Weighted clusters for the mixed-field Ising antiferromagnet on a modulated square-octagon lattice, J = (1, 0.5, 0.6), g = 2, h = 0.5

Spins 1/2 with Pauli matrices X, Y, Z sit on an infinite square-octagon lattice with a periodic pattern of couplings. Its 2D cell has four sites (A1, A2, B1, B2), and A2(0,−1) is A2 shifted by (0,−1) cells. Each cell's six bonds form three symmetry classes:
class 1, J₁ = 1: A1–A2(0,−1) (making dimers)
class 2, J₂ = 0.5: A1–B1, A1–B2, A2–B1, A2–B2 (making squares)
class 3, J₃ = 0.6: B1–B2(−1,0) (making dimers)
H = Σ J ZᵢZⱼ − h Σ Xᵢ − g Σ Zᵢ counts each bond once, with g = 2 and h = 0.5. Bound the ground-state energy per site, e.

Bounds are rounded outwards (lower ones down, upper ones up). Gaps and percentages come from the printed numbers.

Let z₁, z₂, z₃ be the means of ⟨ZZ⟩ over each class, x(A), x(B) those of ⟨X⟩ over each letter's sites and m(A), m(B) those of ⟨Z⟩ over each letter's sites. Then e = 0.25 z₁ + 0.5 z₂ + 0.15 z₃ − 0.25 x(A) − 0.25 x(B) − m(A) − m(B). A site's X term anticommutes with its half of its bonds plus its Z term, of norm 3 at an A site and 2.8 at a B site. Their squares add, so e ≥ −(1/2)√(0.5² + 3²) − (1/2)√(0.5² + 2.8²) ≥ −2.9429.

Any state bounds e from above. These repeat a unit along the given cell vectors, perhaps with commuting or disjoint gates on top, so that interval arithmetic can evaluate them on the infinite lattice.
optimized unit | repeated by | e ≤
eight unentangled spins | (1,1) (1,−1) | −1.3323
four spins with 6 commuting gates exp(−iθSᶻSᶻ), one a bond, in local axes | (1,0) (0,1) | −1.3619
one 16-site cluster | (2,−2) (1,1) | −1.3607
one 16-site cluster joined by two 4-site gates | (2,−2) (1,1) | −1.3653

For Anderson's cluster bound, spread one cell's total couplings, 1 for z₁, 2 for z₂, 0.6 for z₃, −1 for x(A), −1 for x(B), −4 for m(A) and −4 for m(B), over the matching terms in a cluster, to make an operator W. Averaged over its symmetry copies, ⟨W⟩ = 4e in the ground state, so e ≥ λ/4 for its lowest eigenvalue λ. The weights can be tuned, and other terms added with weights that cancel over equivalent places, since neither changes that average. These are four of 29 clusters tried with tuned weights, each the best trade-off of bound and simplicity in its size range, except III, picked as a weaker contrast:
I, B1 with its three neighbours and two further sites: B1, B2(−1,0), A1, A2, A1(0,1), A2(0,−1)
II, a class-2 square with its four neighbours: A1, B1, A2, B2, A1(0,1), A2(0,−1), B1(1,0), B2(−1,0)
III, an octagon: A1, B1, B2(−1,0), A1(−1,0), A2(−1,−1), B2(−1,−1), B1(0,−1), A2(0,−1)
IV, a class-1 bond with its four neighbours and four further sites: A1, A2(0,−1), B1, B2, B1(0,−1), B2(0,−1), B1(1,0), B2(−1,0), B1(1,−1), B2(−1,−1)

The table has certified lower bounds on e, with the number of free weights in brackets. The gap is from a row's best bound to the best trial state's energy, relative to that energy's magnitude, 1.3653.
cluster | sites | bonds by class | equal weights | tuned weights | added pair terms | added three-site terms | gap | seconds
I | 6 | 2+2+1 | −1.6731 | −1.3683 (4) | −1.3682 (6) | none free | 0.21% | 0.2
II | 8 | 2+4+2 | −1.6726 | −1.3660 (4) | −1.3660 (6) | none free | 0.051% | 0.3
III | 8 | 2+4+2 | −1.3735 | none free | none free | none free | 0.60% | <0.1
IV | 10 | 1+4+4 | −1.5008 | −1.3696 (2) | −1.3696 (8) | −1.3696 (22) | 0.31% | 0.8
On II, tuned weights close 99.8% of the gap from −1.6726, added pair terms none and added three-site terms none. The 6 sites of I beat the 8 of III by 0.0053.

Number the sites of I from 1 to 6. Each row's terms share its weight evenly.
for | terms | equal weight | mean in a ground state of that W | tuned weight
z₁ | 3–6, 4–5 | 1 | −0.858 | 1
z₂ | 1–3, 1–4 | 2 | −0.865 | 2
z₃ | 1–2 | 0.6 | 0.921 | 0.6
x(A) | 3, 4 | −0.5 | 0.485 | −0.95
x(A) | 5, 6 | −0.5 | 0.178 | −0.05
x(B) | 1 | −0.5 | 0.173 | −1
x(B) | 2 | −0.5 | 0.334 | 0
m(A) | 3, 4 | −2 | −0.867 | −3.19
m(A) | 5, 6 | −2 | 0.983 | −0.81
m(B) | 1 | −2 | 0.978 | −3.46
m(B) | 2 | −2 | 0.942 | −0.54
Equal weights let m(A) be −0.867 on site 3 but 0.983 on the equivalent site 5. Tuning gives these two terms the weights −1.6 and −0.41, and both means become 0.525 in a mixture of the tuned W's lowest states. With these rounded weights, interval Cholesky factorization proves W ≥ −5.4738, so e ≥ −1.3685. The table's −1.3683 comes from a separate certificate, with the weights tuned to seven decimals.

The best lower bound is the table's entry for II with tuned weights, whose certificate isn't printed. So −1.3660 ≤ e ≤ −1.3653. Diagonalizing 16 sites with periods (2,0) (0,2) gives an uncertified −1.3655.

Retuning cluster II, without added terms, at other values of h gives these bounds, beside some of its uncertified means:
h | e ≥ | x(A) | x(B)
0.1 | −1.1400 | 0.73 | 0.16
0.3 | −1.2428 | 0.75 | 0.40
0.7 | −1.5025 | 0.79 | 0.63
0.9 | −1.6483 | 0.81 | 0.69
1.3 | −1.9599 | 0.84 | 0.77
Used as a trial state at another h, the original ground state has energy e + (−0.5 x(A) − 0.5 x(B))(h − 0.5), which can't be below that row's bound. Since e ≤ −1.3653, h = 0.7 gives 0.5 x(A) + 0.5 x(B) ≤ (−1.5025 + 1.3653)/(−0.2) ≤ 0.686 and h = 0.3 gives 0.5 x(A) + 0.5 x(B) ≥ (−1.2428 + 1.3653)/0.2 ≥ 0.612.